Raising a lower bound a few operators at a time: 4 electrons in 4 orbitals of BeSi²⁺ at 2.25 Å

BeSi²⁺, with its nuclei 2.25 Å apart along z. We keep 4 electrons in 4 delocalized RHF/cc-pVDZ orbitals, named by their main parts, and freeze the other 12. Filled in the mean field: 1 = s(Si) + σ(Be–Si), 2 = s(Si) − σ(Be–Si). Empty: 3 = p(Si), 4 = σ*(Be–Si).

Let a_p and b_p remove an up and a down electron from orbital p, and E_pq = a_p†a_q + b_p†b_q. Then H = Σ h_pq E_pq + ½ Σ (pq|rs) (E_pq E_rs − δ_qr E_ps) is defined by these rounded integrals, with h_pq = h_qp and (pq|rs) = (qp|rs) = (rs|pq). Any others are set to zero. That can drop small repulsion integrals, apart from their mean field, which we add to h. With that and the rounding, this H is only a model of the active space. Energies are in millihartree.
h11 = −2137, h22 = −1795, h33 = −1686, h44 = −1487, h12 = 7, h14 = 137, h24 = −24
(11|11) = 426, (11|22) = 357, (11|33) = 361, (11|44) = 366, (22|22) = 350, (22|33) = 319, (22|44) = 332, (33|33) = 382, (33|44) = 308, (44|44) = 345
(12|12) = 84, (13|13) = 63, (14|14) = 55, (23|23) = 31, (24|24) = 65, (34|34) = 16
(11|12) = −16, (11|14) = −62, (11|24) = 5, (22|12) = 9, (22|14) = −8, (22|24) = 13, (33|12) = 43, (33|14) = −48, (33|24) = 35, (44|12) = −20, (44|14) = −28, (44|24) = −5
(12|24) = 59, (13|23) = 32, (13|34) = −17, (14|24) = −12

E₀ is the lowest energy of this finite-basis H for N↑ = 2 up and N↓ = 2 down electrons. Write u_p = a_p†a_p and d_p = b_p†b_p for the occupations. ⟨H⟩ is linear in the moments, the expectation values of normal-ordered products, which make up the reduced density matrices (RDMs). As H is real, we can take the state to be real, so that a product and its adjoint have the same moment. We also average every state over exchanging up and down, so that ⟨d1⟩ = ⟨u1⟩ and so on. Minimizing ⟨H⟩ over all values of the moments that meet a chosen set of necessary conditions is a semidefinite program, and gives a lower bound (the variational 2-RDM method, or bootstrap).

The N-representability conditions that we impose are:
- Sum rules: ⟨(N↑ − 2)X⟩ = ⟨(N↓ − 2)X⟩ = 0, where X is 1, a_p†a_q or b_p†b_q.
- Products of occupations have the moments of some probability distribution over determinants. Any other moment has the box bounds ±0.5.
- The square O†O has ⟨O†O⟩ ≥ 0 for every real combination O of the operators in a chosen basis, so that their moment matrix ⟨A†B⟩ is positive semidefinite. It has a block for each way of changing N↑ and N↓, up to exchanging them: a†a (with b†b and 1), a†b, aa, ba, a†a†, a†b†, a and a†. Complete blocks give the P (pair), Q (hole pair) and G (particle–hole) conditions.

This H is small enough to diagonalize, so we do that first. To make a trial state, we take the main kets of the exact lowest state, and optimize and round their amplitudes. This trial state, which we don't normalize, gives an upper bound. In its kets, pq creates the singlet pair a_p†b_q† + a_q†b_p†, and pp creates a_p†b_p†.
ψ = 200|11 22⟩ − 18|11 33⟩ − 17|11 44⟩ − 16|22 33⟩ + 13|12 33⟩ − 8|22 44⟩ − 3|12 44⟩ + 3|33 44⟩
Its energy is U ≈ −5848.159, and its correlation energy, counted from its first ket, is 20. The orbitals hold 1.98, 1.96, 0.04 and 0.02 electrons. By the gap we mean U minus the lower bound, and by a gain or loss a rise or fall of the lower bound. We also solve with complete blocks beforehand, and use that bound and E₀ to judge our progress and decide when to stop.

We start with the operators that act only within orbitals {1, 3} or {2, 4}:
Complete blocks: a, a†
Block a†a: 1, u1, a1†a3, u2, a2†a4, a3†a1, u3, a4†a2, u4, d1, b1†b3, d2, b2†b4, b3†b1, d3, b4†b2, d4
Block a†b: a1†b1, a1†b3, a2†b2, a2†b4, a3†b1, a3†b3, a4†b2, a4†b4
Block aa: a3a1, a4a2
Block ba: b1a1, b3a1, b2a2, b4a2, b1a3, b3a3, b2a4, b4a4
Block a†a†: a1†a3†, a2†a4†
Block a†b†: a1†b1†, a1†b3†, a2†b2†, a2†b4†, a3†b1†, a3†b3†, a4†b2†, a4†b4†
The bound is then −6757.

At each step we look for single operators or small groups that would rule out the current minimizer, and shortlist them, mainly by cheap estimates that use ψ. We try each candidate by solving again, and keep the one that raises the bound most per operator. Those that we show or work through are picked afterwards: the winner, and a sample that favours large gains and violations. Choices are made before rounding, and ties or very near ties are broken arbitrarily. Gains, losses and computed bounds follow from the rounded gaps, so a very small gain or loss shows as zero. Moments, matrix entries, weights and other diagnostics are each rounded from unrounded values, so they can disagree in the last digits, or show as zero when small. Numbers are computed in floating point unless they are called proved. Proved bounds are rounded outwards, and the windows between them come from the printed numbers, as do percentages. By the minimizer we mean the optimal moments, taken near their analytic centre if they aren't unique.

The dual solution is a certificate: it writes ⟨H⟩ as the bound plus nonnegative terms, such as weighted squares. A term's slack is its value in ψ, so the slacks add up to the gap and show where the bound, or ψ, falls short. In a tight certificate, an operator's square can therefore have a large weight only if the operator nearly annihilates ψ. A certificate's split into squares isn't unique, so squares that we quote in different places can come from different splits.

Step 1. The gap is 909. We try 51 candidates, and show 13.
Slack in each block or other part of the certificate, leaving out any that rounds to zero: box bounds 903, a†a 1, a†b 3, ba 1, a†b† 1.
Terms with most slack, taking at most one from each block: 236(0.5 + ⟨a1†b4†b2a2⟩) has 118; 236(0.5 + ⟨a1†b2†b4a2⟩) has 118.
(a) The minimizer has ⟨d1a1†a2⟩ = 0.5 (0.00 in ψ; coefficient −64 in ⟨H⟩, counting every term with this moment), ⟨d2a1†a2⟩ = −0.5 (0.00 in ψ; coefficient 36 in ⟨H⟩), ⟨u1⟩ = 0.99, ⟨u2⟩ = 0.99 and ⟨u1u2⟩ = 0.99. For O = a1†a2 − 0.7 d1 + 0.7 d2,
⟨O†O⟩ = [⟨u2⟩ − ⟨u1u2⟩] + 0.49⟨u1⟩ + 0.49⟨u2⟩ − 1.4⟨d1a1†a2⟩ + 1.4⟨d2a1†a2⟩ − 0.98⟨u1u2⟩ = 0.00 + 0.49 + 0.49 − 0.70 − 0.70 − 0.97 = −1.39, against 0.03 in ψ.
Adding a1†a2 would constrain ⟨a1†b4†b2a2⟩, ⟨a1†b2†b4a2⟩, ⟨d3a1†a2⟩, ⟨d4a1†a2⟩ and 5 more, whose box-bound terms have slack 118 + 118 + 92 + 32 + 111 = 471. It gains 477.
(b) For O = a2†a1 − 0.7 d1 + 0.7 d2,
⟨O†O⟩ = [⟨u1⟩ − ⟨u1u2⟩] + 0.49⟨u1⟩ + 0.49⟨u2⟩ − 1.4⟨d1a1†a2⟩ + 1.4⟨d2a1†a2⟩ − 0.98⟨u1u2⟩ = 0.00 + 0.49 + 0.49 − 0.70 − 0.70 − 0.97 = −1.39, against 0.03 in ψ.
Adding a2†a1 would constrain ⟨a1†b4†b2a2⟩, ⟨a1†b2†b4a2⟩, ⟨d3a1†a2⟩, ⟨d4a1†a2⟩ and 5 more, whose box-bound terms have slack 118 + 118 + 92 + 32 + 111 = 471. It gains 457.
Gains from other candidates: a3†a4 → 115; b1†b2 → 477; b2†b1 → 457; b3†b2 → 54; b4†b1 → 215; b4†b3 → 132; a1†b2 → 311; a1†b4 → 294; b4a1 → 262; b3a4 → 67; a2†b1† → 312.
We keep a1†a2, which moves an electron from s(Si) − σ(Be–Si) to s(Si) + σ(Be–Si). Since a1†a2 puts an electron into the nearly full s(Si) + σ(Be–Si), it nearly annihilates ψ, and its square averages to only 0.012 there. The new certificate has a1†a2 in the square of a1†a2 + 0.32 a2†a4 + 0.24 d3 + 0.23 b2†b4 + …, with weight 518, and its cross terms with a1†a2 supply all of the coefficient 236 of ⟨a1†b4†b2a2⟩ in ⟨H⟩.

Step 2. The gap is 432. We try 45 candidates, and show 7.
Terms with most slack: 160(0.5 + ⟨d2a1†a4⟩) has 80; 128(0.5 + ⟨a1†b3†b2a3⟩) has 64.
(a) The minimizer has ⟨a1†b4†b2a4⟩ = 0.5 (0.00 in ψ; coefficient −48 in ⟨H⟩), ⟨u4⟩ = 0.01, ⟨u1u4⟩ = 0.01 and ⟨u2u4⟩ = 0.01. For O = a1†a4 − b2†b4,
⟨O†O⟩ = [⟨u4⟩ − ⟨u1u4⟩] + [⟨u4⟩ − ⟨u2u4⟩] − 2⟨a1†b4†b2a4⟩ = 0.00 + 0.00 − 1.00 = −1.00, against 0.01 in ψ.
Adding a1†a4 would constrain ⟨d2a1†a4⟩, ⟨d4a1†a4⟩, ⟨d1a1†a4⟩, ⟨a1†b4†b2a4⟩ and ⟨a1†b2†b4a4⟩, whose box-bound terms have slack 80 + 40 + 28 + 24 + 23 = 195. It gains 206.
(b) For O = a2†a4 − b1†b4,
⟨O†O⟩ = [⟨u4⟩ − ⟨u2u4⟩] + [⟨u4⟩ − ⟨u1u4⟩] − 2⟨a1†b4†b2a4⟩ = 0.00 + 0.00 − 1.00 = −1.00, against 0.01 in ψ.
Adding b1†b4 would constrain ⟨d2a1†a4⟩, ⟨d4a1†a4⟩, ⟨d1a1†a4⟩, ⟨a1†b4†b2a4⟩ and ⟨a1†b2†b4a4⟩, whose box-bound terms have slack 80 + 40 + 28 + 24 + 23 = 195. It gains 206.
Gains from other candidates: b3†b2 → 50; a2†b1 → 135; a2†b3† → 64; a4†b1† → 113; a4†b3† → 45.
We keep a1†a4, which moves an electron from σ*(Be–Si) to s(Si) + σ(Be–Si). Since a1†a4 takes an electron from the nearly empty σ*(Be–Si), it nearly annihilates ψ, and its square averages to only 0.0020 there. The new certificate has a1†a4 in the square of a1†a4 − 0.29 d1 + 0.23 u1 − 0.19 u2 + …, with weight 234, and its cross terms with a1†a4 supply −136 of the coefficient −248 of ⟨d1a1†a4⟩ in ⟨H⟩.

Step 3. The gap is 225.8. We try 48 candidates, and show 8.
(a) The minimizer has ⟨a1†b3†b2a3⟩ = −0.5 (0.00 in ψ; coefficient 128 in ⟨H⟩), ⟨u1d3⟩ = 0.02 and ⟨u2d3⟩ = 0.06. For O = b3a1 + b2a3,
⟨O†O⟩ = ⟨u1d3⟩ + ⟨u2d3⟩ + 2⟨a1†b3†b2a3⟩ = 0.02 + 0.06 − 1.00 = −0.92, against 0.022 in ψ.
Adding b2a3 would constrain ⟨a1†b3†b2a3⟩, whose box-bound term has slack 64. It gains 56.1.
(b) The minimizer has ⟨u3⟩ = 0.06, ⟨u1u3⟩ = 0.01 and ⟨u2u3⟩ = 0.05. For O = a2†a3 + b1†b3,
⟨O†O⟩ = [⟨u3⟩ − ⟨u2u3⟩] + [⟨u3⟩ − ⟨u1u3⟩] + 2⟨a1†b3†b2a3⟩ = 0.01 + 0.05 − 1.00 = −0.94, against 0.023 in ψ.
Adding a2†a3 would constrain ⟨a1†b3†b2a3⟩ and ⟨a1†b2†b3a3⟩, whose box-bound terms have slack 64 + 56 = 120. It gains 102.3.
Gains from other candidates: b2†b3 → 102.3; a1†b2 → 61.3; a2†b3 → 47.6; b2a1, b4a1 and b1a4 → 95.7; a1†b2† → 82.4; a4†b1† → 28.6.
We keep a2†a3, which moves an electron from p(Si) to s(Si) − σ(Be–Si).

Step 4. The gap is 123.5. We try 42 candidates, and show 12.
Terms with most slack: 68(0.5 − ⟨a1†b4†b3a3⟩) has 34; 68(0.5 − ⟨a1†b3†b4a3⟩) has 34; the square of a1†a2 + 0.34 a2†a4 + 0.29 d3 − 0.34 + … with weight 440 has 27.
(a) The minimizer has ⟨a1†b4†b3a3⟩ = 0.5 (0.00 in ψ; coefficient −68 in ⟨H⟩), ⟨u1⟩ = 0.93, ⟨u3⟩ = 0.20, ⟨u4⟩ = 0.02, ⟨u1d4⟩ = 0.00 and ⟨u3d3⟩ = 0.01. For O = a1†b4† − 0.6 a3†b3†,
⟨O†O⟩ = [1 − ⟨u1⟩ − ⟨u4⟩ + ⟨u1d4⟩] + 0.36[1 − 2⟨u3⟩ + ⟨u3d3⟩] − 1.2⟨a1†b4†b3a3⟩ = 0.05 + 0.22 − 0.60 = −0.33, against 0.36 in ψ.
Adding a1†b4† would constrain ⟨a1†b4†b3a3⟩, whose box-bound term has slack 34. It gains 25.8.
(b) The minimizer has ⟨a1†b3†b4a3⟩ = 0.5 (0.00 in ψ; coefficient −68 in ⟨H⟩), ⟨u1u3⟩ = 0.13 and ⟨u3u4⟩ = 0.01. For O = b1†b3 − 0.9 a4†a3,
⟨O†O⟩ = [⟨u3⟩ − ⟨u1u3⟩] + 0.81[⟨u3⟩ − ⟨u3u4⟩] − 1.8⟨a1†b3†b4a3⟩ = 0.07 + 0.15 − 0.90 = −0.68, against 0.029 in ψ.
Adding a4†a3 would constrain ⟨a1†b4†b3a3⟩ and ⟨a1†b3†b4a3⟩, whose box-bound terms have slack 34 + 34 = 68. It gains 63.1.
(c) For O = a3†a4 − 0.9 b1†b3,
⟨O†O⟩ = [⟨u4⟩ − ⟨u3u4⟩] + 0.81[⟨u3⟩ − ⟨u1u3⟩] − 1.8⟨a1†b4†b3a3⟩ = 0.01 + 0.06 − 0.90 = −0.83, against 0.017 in ψ.
Adding a3†a4 would constrain ⟨a1†b4†b3a3⟩ and ⟨a1†b3†b4a3⟩, whose box-bound terms have slack 34 + 34 = 68. It gains 67.6.
Gains from other candidates: b3†b4 → 60.6; b4†b1 → 4.3; a1†b4 → 55.1; b3a4 → 31.8; a1†b2† and a2†b1† → 47.4; a1†b4†, a2†b1† and a4†b1† → 76.8; a1†b4† and a4†b1† → 29.5; a2†b1† → 41.8; a3†b4† → 24.3.
We keep a3†a4, which moves an electron from σ*(Be–Si) to p(Si).

If a square averages to −v at the minimizer, forcing it up to zero should raise the bound by about kv²/2, where k is its stiffness. A new operator often gains more than that, since it allows other squares too. One extra solve gives the stiffness of every square: 1/k = gᵀ(∇²Φ)⁻¹g, where g is the gradient of that average with respect to the independent moments, and Φ = −μ Σ log det is the interior-point solver's barrier, summed over the blocks and scalar inequalities, at the central path's point with μ = gap/200. These estimates can be a poor guide, so we leave them out at steps where box bounds account for much of the gap, and out of a step's table, or its set of worked examples, if that has an estimate far above the gap.

Step 5. The gap is 55.9. We try 34 candidates, and show 7.
Terms with most slack: the square of a1†a2 + 0.34 a2†a4 + 0.29 d3 + 0.27 b4†b2 + … with weight 432 has 27.
The off-diagonal moments that lower the minimizer's energy most, relative to ψ, are ⟨a1†b2†b4a2⟩ = −0.21 (0.00 in ψ; coefficient 236 in ⟨H⟩), ⟨a1†b2†b3a3⟩ = −0.32 (−0.06 in ψ; coefficient 128 in ⟨H⟩), ⟨a1†a4⟩ = −0.026 (0.000 in ψ; coefficient 548 in ⟨H⟩) and ⟨a1†b2†b1a2⟩ = −0.07 (0.00 in ψ; coefficient 168 in ⟨H⟩).
The minimizer has ⟨a1†b2†b4a2⟩ = −0.21 (0.00 in ψ; coefficient 236 in ⟨H⟩), ⟨u1⟩ = 0.93, ⟨u4⟩ = 0.02, ⟨u1u2⟩ = 0.80 and ⟨u2u4⟩ = 0.01. For O = b2†b4 + 0.7 a2†a1,
⟨O†O⟩ = [⟨u4⟩ − ⟨u2u4⟩] + 0.49[⟨u1⟩ − ⟨u1u2⟩] + 1.4⟨a1†b2†b4a2⟩ = 0.01 + 0.06 − 0.29 = −0.22, against 0.017 in ψ.
Adding a2†a1 would give the enlarged matrix the lowest eigenvalue −0.16, whose eigenvector's square has stiffness 1300, which suggests a gain of 17. It gains 24.1.
Other candidates:
add | lowest eigenvector of the enlarged matrix | eigenvalue −v | eigenvector's square in ψ | k | kv²/2 | gain
b1†b2 | 0.7 b1†b2 + 0.7 a1†a2 + 0.2 b4†b2 + 0.2 a4†a2 + … | −0.073 | 0.059 | 2500 | 6.7 | 6.7
a1†b4 | 0.7 a1†b4 − 0.6 a2†b2 + 0.2 a3†b3 + 0.2 a1†b1 + … | −0.18 | 0.006 | 1100 | 18 | 22.1
b1a2 | 0.8 b3a3 + 0.5 b2a4 + 0.4 b1a2 − 0.1 b4a4 + … | −0.16 | 0.11 | 1400 | 18 | 15.8
a1†b2† | 0.8 a1†b2† + 0.5 a2†b4† + 0.3 a3†b3† + 0.06 a4†b2† + … | −0.24 | 0.065 | 1600 | 46 | 37.5
a1†b2†, a2†b1† | 0.6 a1†b2† + 0.6 a2†b1† + 0.4 a3†b3† + 0.3 a2†b4† + … | −0.39 | 0.089 | 460 | 35 | 43.6
a2†b1† | 0.8 a2†b1† + 0.5 a4†b2† + 0.3 a3†b3† + 0.06 a2†b4† + … | −0.24 | 0.065 | 1600 | 46 | 37.5
We keep a1†b2†, which puts a pair into s(Si) + σ(Be–Si) and s(Si) − σ(Be–Si). To see why a1†b2† and a3†b3† go together, note that a1†b2†|12 33⟩ = −a3†b3†|11 22⟩. These kets have amplitudes 13 and 200 in ψ, so they cancel in a1†b2† + 0.065 a3†b3†. Its square averages to 0.00045 in ψ, against 0.0045 for a1†b2† alone. The new certificate has a1†b2† in the square of a1†b2† + 0.33 a2†b4† + 0.14 a3†b3† + 0.09 a4†b2† + …, with weight 299, and its cross terms with a1†b2† supply 198 of the coefficient 236 of ⟨a1†b2†b4a2⟩ in ⟨H⟩.

Step 6. The gap is 18.38. We try 41 candidates.
Slack by part: determinants 0.2, a†a 10.6, a†b 1.5, ba 0.7, a†b† 5.4.
Terms with most slack: the square of a3†a4 − 0.57 a2†a3 − 0.41 b1†b3 − 0.29 a1†a3 + … with weight 151 has 6.7; the square of a1†b2† + 0.34 a2†b4† + 0.2 a3†b3† + 0.19 a2†b2† + … with weight 266 has 3.4.
As a check, we then solve for each operator not yet in block a†a, with these gains: a2†a1 → 3.64; a3†a2 → 3.02; a4†a1 → 0.21; a4†a3 → 3.75; b1†b2 → 4.07; b1†b4 → 0.50; b2†b1 → 2.00; b2†b3 → 1.03; b3†b2 → 3.10; b3†b4 → 0.89; b4†b1 → 1.50; b4†b3 → 3.28.
And for each not yet in block a†b: a1†b2 → 2.68; a1†b4 → 5.57; a2†b1 → 1.61; a2†b3 → 0.03; a3†b2 → 0.56; a3†b4 → 0.08; a4†b1 → 0.13; a4†b3 → 0.00.
And for each not yet in block ba: b2a1 → 0.08; b4a1 → 1.53; b1a2 → 0.08; b3a2 → 0.06; b2a3 → 0.06; b4a3 → 2.75; b1a4 → 1.53; b3a4 → 2.75.
And for each not yet in block a†b†: a1†b4† → 2.13; a2†b1† → 6.11; a2†b3† → 1.82; a3†b2† → 1.82; a3†b4† → 1.93; a4†b1† → 2.08; a4†b3† → 1.93.
The best of these is also the best of our candidates. We keep a2†b1†, which puts a pair into s(Si) + σ(Be–Si) and s(Si) − σ(Be–Si). The new certificate has a2†b1† in the square of a2†b1† + 0.82 a1†b2† + 0.39 a4†b2† + 0.19 a3†b3† + …, with weight 135, and its cross terms with a2†b1† supply 52 of the coefficient 128 of ⟨a1†b2†b3a3⟩ in ⟨H⟩.

Step 7. The gap is 12.27. We try 41 candidates, and show 10.
Slack by part: a†a 8.2, a†b 0.1, ba 1.0, a†b† 3.0.
Terms with most slack: the square of a3†a4 − 0.59 a1†a3 − 0.35 a2†a3 − 0.32 b1†b3 + … with weight 188 has 5.2; the square of a1†b2† + a2†b1† − 0.75 a1†b1† + 0.36 a2†b4† + … with weight 94 has 1.5.
(a) The minimizer has ⟨a1†b3†b4a3⟩ = 0.10 (0.00 in ψ; coefficient −68 in ⟨H⟩), ⟨u3⟩ = 0.05, ⟨u1u3⟩ = 0.03 and ⟨u3u4⟩ = 0.01. For O = a1†a3 − 0.9 b4†b3,
⟨O†O⟩ = [⟨u3⟩ − ⟨u1u3⟩] + 0.81[⟨u3⟩ − ⟨u3u4⟩] − 1.8⟨a1†b3†b4a3⟩ = 0.020 + 0.032 − 0.180 = −0.128, against 0.029 in ψ.
Adding b4†b3 would give eigenvalue −0.083 and stiffness 1000, so we expect 3.4. It gains 4.73.
(b) The minimizer has ⟨u1d3⟩ = 0.03 and ⟨u3d4⟩ = 0.02. For O = b4a3 − 0.9 b3a1,
⟨O†O⟩ = ⟨u3d4⟩ + 0.81⟨u1d3⟩ − 1.8⟨a1†b3†b4a3⟩ = 0.020 + 0.024 − 0.180 = −0.136, against 0.010 in ψ.
Adding b4a3 would give eigenvalue −0.079 and stiffness 1000, so we expect 3.1. It gains 2.84.
Gains from other candidates: a4†a3 → 3.92; b4†b1 → 1.38; a1†b4 → 4.17; a1†b4† → 1.78; a1†b4† and a4†b1† → 1.90; a2†b3† → 0.81; a2†b3†, a3†b4† and a4†b3† → 2.30; a4†b3† → 0.77.
We keep b4†b3, which moves an electron from p(Si) to σ*(Be–Si).

Step 8. The gap is 7.54. We try 32 candidates, and show 8.
Terms with most slack: the square of a1†b2† + a2†b1† + 0.41 a2†b4† + 0.41 a4†b2† + … with weight 124 has 1.9; the square of b1†b3 + 0.56 a2†a3 − 0.4 a3†a4 + 0.25 a1†a3 + … with weight 118 has 1.6.
add | eigenvector | −v | in ψ | k | kv²/2 | gain
a2†a1 | 0.5 b2†b4 + 0.5 a2†a1 + 0.4 a2†a4 + 0.3 a1†a2 + … | −0.011 | 0.0041 | 15000 | 0.91 | 1.51
a3†a2 | 0.9 b1†b3 + 0.4 a2†a3 − 0.3 b4†b3 + 0.1 a3†a2 + … | −0.0088 | 0.0058 | 63000 | 2.4 | 1.49
a4†a3 | 0.7 b1†b3 + 0.5 a1†a3 − 0.4 b4†b3 − 0.3 a4†a3 + … | −0.0050 | 0.010 | 20000 | 0.25 | 0.30
a1†b2 | 0.7 a1†b2 − 0.5 a3†b3 + 0.3 a1†b1 + 0.2 a2†b2 + … | −0.013 | 0.0042 | 11000 | 0.93 | 1.41
a1†b2, a2†b1 | 0.7 a1†b2 − 0.5 a3†b3 + 0.5 a2†b1 + 0.2 a2†b2 + … | −0.024 | 0.0012 | 5700 | 1.6 | 2.93
b3a2 | 0.8 b3a2 + 0.5 b3a1 + 0.4 b1a3 | −0.0010 | 0.0032 | 6000 | <0.01 | 0.00
b1a4 | 0.8 b4a4 + 0.6 b1a4 + 0.09 b2a2 + 0.08 b1a1 + … | −0.0048 | 0.0052 | 19000 | 0.22 | 0.40
a4†b1† | 0.6 a4†b1† − 0.5 a1†b1† − 0.4 a4†b2† − 0.4 a2†b1† + … | −0.011 | 0.0019 | 17000 | 1.0 | 1.31
We keep a2†a1, which moves an electron from s(Si) + σ(Be–Si) to s(Si) − σ(Be–Si).

Step 9. The gap is 6.03. We try 31 candidates.
As a check, we then solve for each operator not yet in block a†a, with these gains: a3†a2 → 0.96; a4†a1 → 0.26; a4†a3 → 0.17; b1†b2 → 0.67; b1†b4 → 0.01; b2†b1 → 0.42; b2†b3 → 0.14; b3†b2 → 1.33; b3†b4 → 0.03; b4†b1 → 1.27.
And for each not yet in block a†b: a1†b2 → 1.38; a1†b4 → 0.26; a2†b1 → 0.34; a2†b3 → 0.00; a3†b2 → 0.00; a3†b4 → 0.00; a4†b1 → 0.21; a4†b3 → 0.00.
And for each not yet in block ba: b2a1 → 0.27; b4a1 → 0.15; b1a2 → 0.27; b3a2 → 0.01; b2a3 → 0.01; b4a3 → 0.00; b1a4 → 0.15; b3a4 → 0.00.
And for each not yet in block a†b†: a1†b4† → 0.85; a2†b3† → 0.66; a3†b2† → 0.66; a3†b4† → 0.06; a4†b1† → 0.85; a4†b3† → 0.06.
The best of these is also the best of our candidates. We keep a1†b2, which moves an electron from s(Si) − σ(Be–Si) to s(Si) + σ(Be–Si) and flips its spin.

Step 10. The gap is 4.65. We try 28 candidates, and show 9.
Terms with most slack: the square of a3†a4 − 0.67 b4†b3 + 0.47 a1†a3 − 0.29 b1†b3 + … with weight 116 has 1.1; the square of a1†b2† + a2†b1† − 0.49 a1†b1† + 0.25 a2†b4† + … with weight 117 has 0.9.
(a) The minimizer has ⟨u2⟩ = 0.975 (0.981 in ψ), ⟨a1†b1†b2a2⟩ = 0.0132 (0.0103 in ψ; coefficient 168 in ⟨H⟩), ⟨u1⟩ = 0.982 (0.988 in ψ) and ⟨u1d2⟩ = 0.9702. For O = a1†b2 + 0.8 a2†b1,
⟨O†O⟩ = [⟨u2⟩ − ⟨u1d2⟩] + 0.64[⟨u1⟩ − ⟨u1d2⟩] − 1.6⟨a1†b1†b2a2⟩ = 0.0048 + 0.0076 − 0.0211 = −0.0087, against 0.00082 in ψ.
Adding a2†b1 would give eigenvalue −0.0076 and stiffness 39000, so we expect 1.1. It gains 1.37.
(b) The minimizer has ⟨a1†b2†b4a4⟩ = 0.042 (0.015 in ψ; coefficient −48 in ⟨H⟩) and ⟨a1†b1†b4a4⟩ = −0.066 (−0.040 in ψ; coefficient 110 in ⟨H⟩). For A = a2†a4, B = a1†a4, C = b4†b2 and D = b4†b1,
⟨A†A⟩ = ⟨u4⟩ − ⟨u2u4⟩ = 0.0143
⟨A†B⟩ = −⟨u4a1†a2⟩ = −0.0018, ⟨B†B⟩ = ⟨u4⟩ − ⟨u1u4⟩ = 0.0098
⟨A†C⟩ = ⟨a2†b2†b4a4⟩ = −0.100, ⟨B†C⟩ = ⟨a1†b2†b4a4⟩ = 0.042, ⟨C†C⟩ = ⟨u2⟩ − ⟨u2u4⟩ = 0.97
⟨A†D⟩ = ⟨a1†b2†b4a4⟩ = 0.042, ⟨B†D⟩ = ⟨a1†b1†b4a4⟩ = −0.066, ⟨C†D⟩ = ⟨a1†a2⟩ − ⟨u4a1†a2⟩ = −0.01, ⟨D†D⟩ = ⟨u1⟩ − ⟨u1u4⟩ = 0.97
So O = A − 0.9B + 0.14C − 0.1D has ⟨O†O⟩ = −0.0044, against 0.0040 in ψ.
Adding b4†b1 would give eigenvalue −0.0069 and stiffness 37000, so we expect 0.88. It gains 1.40.
Gains from other candidates: b1†b4 → 0.14; b3†b2 → 0.42; b2a1, b1a2 and b1a4 → 1.42; b1a4 → 0.11; a1†b4† → 0.88; a4†b1† → 0.88; a4†b3† → 0.02.
We keep b4†b1, which moves an electron from s(Si) + σ(Be–Si) to σ*(Be–Si). Note that a1†a4|22 44⟩ = b4†b1|11 22⟩. These kets have amplitudes −8 and 200 in ψ, so they cancel in a1†a4 + 0.04 b4†b1. Its square averages to 0.00035 in ψ, against 0.0020 for a1†a4 alone.

In tables, O combines the new operators, and perhaps some already in the basis, so that its square has a negative average at the minimizer.

Steps 11 to 15, showing only what we keep:
step | gap | add | O | ⟨O†O⟩ | in ψ | gain
11 | 3.25 | a2†b1 | a1†b2 + 0.8 a2†b1 | −0.0053 | 0.00082 | 0.84
12 | 2.413 | a1†b4† | a1†b4† − 0.9 a1†b2† − 0.9 a2†b4† − 0.8 a2†b1† − 0.1 a3†b3† | −0.0079 | 0.0018 | 0.393
13 | 2.020 | a1†b4 | a1†b4 + 0.9 a3†b3 − 0.7 a1†b1 − 0.7 a2†b2 | −0.010 | 0.0020 | 0.348
14 | 1.672 | a4†b1 | a4†b4 − 0.7 a1†b4 − 0.5 a1†b1 + 0.06 a4†b1 | −0.0012 | 0.0022 | 0.185
15 | 1.487 | b2a1, b4a1, b1a2 | b4a4 − 0.9 b3a3 + 0.4 b4a1 − 0.1 b2a1 − 0.1 b1a2 | −0.0064 | 0.0036 | 0.359

With 17 operators added, the bound is −5849.287 and the gap is 1.128. We stop here, because little is left to gain in this way.

To judge what completing one block would gain, we can add up kv²/2 over the negative eigenvectors that it would have at the last minimizer:
block | lowest eigenvalue | Σ kv²/2 | gain
a†a | −0.0010 | 0.080 | 0.090
a†b | 0 | 0 | 0.000
aa | −0.00024 | 0.013 | 0.017
ba | −0.00048 | 0.014 | 0.020
a†a† | −0.00024 | 0.013 | 0.017
a†b† | −0.00013 | 0.003 | 0.005
Completing every block, which gives all of P, Q and G, would leave a gap of 1.013. Adding the T1 and T2 conditions as well, ⟨O†O + OO†⟩ ≥ 0 for every cubic O, would leave 0.118.

To see which of the first 14 choices still matter, we take each out of the final basis in turn:
operators | gain when added | loss if removed now
a1†a2 | 477 | 0.333
a1†a4 | 206 | 0.187
a2†a3 | 102.3 | 0.000
a3†a4 | 67.6 | 0.000
a1†b2† | 37.5 | 1.673
a2†b1† | 6.11 | 1.734
b4†b3 | 4.73 | 0.000
a2†a1 | 1.51 | 0.236
a1†b2 | 1.38 | 1.546
b4†b1 | 1.40 | 0.159
a2†b1 | 0.84 | 0.516
a1†b4† | 0.393 | 0.348
a1†b4 | 0.348 | 0.437
a4†b1 | 0.185 | 0.103

Call an orbital full if it holds over 1.5 electrons in ψ, empty if under 0.5, and otherwise half-full. This is what the bound loses when a whole class of operators is taken out of the basis, leaving aside the constant and any linear operators:
takes electrons from | puts them into | operators | loss
full | full | 10 | 93.8
empty | full | 9 | 29.3
full | empty | 8 | 0.912
empty | empty | 8 | 138.2
empty, full | – | 7 | 0.223
full, full | – | 4 | 1.468
empty, empty | – | 2 | 1.488
– | empty, full | 7 | 0.578
– | full, full | 4 | 8.45
– | empty, empty | 2 | 8.18

The sum-of-squares certificate for the conditions that we chose, rounded to rational numbers and verified in exact arithmetic, proves E₀ ≥ −5849.287. These are some of its main squares:
weight | operator | slack
392 | b4a4 + 0.09 b2a2 − 0.07 b4a2 + 0.06 b1a1 + … | 0.11
339 | a1†b1† + 0.49 a2†b2† + 0.32 a1†b2† + 0.29 a2†b1† + … | 0.14
218 | a1†b2 + 0.93 a1†b1 + 0.39 a2†b1 − 0.37 a2†b4 + … | 0.09
141 | a1†b2† + 0.84 a2†b1† − 0.59 a1†b4† + 0.52 a2†b4† + … | 0.07
85 | a1†a2 + 0.85 u1 + 0.81 u3 − 1 + … | 0.28
54 | b3a3 − 0.43 b4a1 − 0.27 b2a4 + 0.22 b4a2 + … | 0.07
Note that b4a4|11 44⟩ = b2a2|11 22⟩. These kets have amplitudes −17 and 200 in ψ, so they cancel in b4a4 + 0.085 b2a2. Its square averages to 0.0021 in ψ, against 0.0092 for b4a4 alone.

With the trial state, we have proved −5849.287 ≤ E₀ ≤ −5848.158, a window of 1.129, or 5.6% of ψ's correlation energy. Our earlier diagonalization gave E₀ ≈ −5848.277, so the lower bound is off by 1.010 and the upper by 0.119.